Quantum Max Cut on a bipartite graph with 6 vertices and 8 edges, with weights

On 6 qubits, hᵢⱼ = (1 − SWAPᵢⱼ)/2 projects on a singlet. Bound the top eigenvalue λ of Σ w hᵢⱼ over the 8 edges:
w = 2 on 2–3, 2–5, 3–4, 3–6, 4–5, 5–6
w = 1 on 1–2, 1–4

Bounds are rounded outwards (lower ones down, upper ones up). Percentages come from the printed bounds, and the share of λ that the matching achieves is rounded down.

Any state's score bounds λ from below. A maximum cut, {1,3,5} | {2,4,6}, takes every edge, and scores 14/2 as a product state. Singlets on the matching 1–2, 3–6, 4–5 leave 1/4 on the other edges, and score 5 + 9/4 = 7.25.

From above, a star of d edges has Σh ≤ (d+1)/2, so the positive parts of 2⟨h⟩ − 1 form a fractional matching. Its dual, yᵢ + yⱼ ≥ w with y = 2 on {3,5} and 1 on {1} (0 elsewhere), gives λ ≤ (14 + 5)/2 = 9.5.

Squares of Hermitian operators are nonnegative, and expand by h² = h and {hᵢⱼ, hᵢₖ} = (hᵢⱼ + hᵢₖ − hⱼₖ)/2. Images are under the 4 symmetries generated by (3 5) and (2 4).
  (3 − 2(h₁₂ + h₁₄))² = 9 − 6(h₁₂ + h₁₄) − 2h₂₄, weight 30
  (7 − 4h₁₂ − 3(h₂₃ + h₂₅))² = 49 − 28h₁₂ − 22.5(h₂₃ + h₂₅) − 6(h₁₃ + h₁₅) − 4.5h₃₅, weight 4, 2 images
  (9 − 4(h₂₃ + h₃₄) − 5h₃₆)² = 81 − 38(h₂₃ + h₃₄) − 45h₃₆ − 8h₂₄ − 10(h₂₆ + h₄₆), weight 13, 2 images
The weighted sum is ≥ 0, with constant 30×9 + 2×4×49 + 2×13×81 = 2768. Dropping non-edges, each coefficient of −h should reach 292w:
  1–2, 1–4: 30×6 + 4×28 = 292
  2–3, 2–5, 3–4, 4–5: 4×22.5 + 13×38 = 584
  3–6, 5–6: 13×45 = 585
So λ ≤ 2768/292 < 9.4795.

Diagonalization certifies 9.38600 ≤ λ ≤ 9.38601. Measured from the lower end, the stars are 1.2% off and these squares 1.0%. At level k of a hierarchy, a semidefinite program finds the best sum of squares of degree-k polynomials in Paulis or swaps:
  Pauli level 1 (8 moments): λ ≤ 14.0001, 49% off
  swap level 1 (25 moments): λ ≤ 9.38601, <0.001% off
  Pauli level 2 (25 moments): λ ≤ 9.38601, <0.001% off
  swap level 2 (31 moments, 0.1 s): λ ≤ 9.38601, <0.001% off

Total spin 3 scores 0. For each lower total spin S, the top eigenvalue, and its bound from swap level 1 with ⟨hS²⟩ = S(S+1)⟨h⟩ imposed:
  S = 2, irrep [5,1], dimension 6 − 1 = 5: x/2 ≈ 5.186, where x² − 15x + 48 = 0; bound 5.187
  S = 1, irrep [4,2], dimension 15 − 6 = 9: x/2 ≈ 8.355, where x⁴ − 46x³ + 763x² − 5366x + 13280 = 0; bound 8.356
  S = 0, irrep [3,3], dimension 20 − 15 = 5: x/2 ≈ 9.386, where x² − 29x + 192 = 0; bound 9.387
Only S = 0 has a bound reaching λ.

By the printed squares alone, the matching achieves 7.25/9.4795 ≥ 76.4% of λ.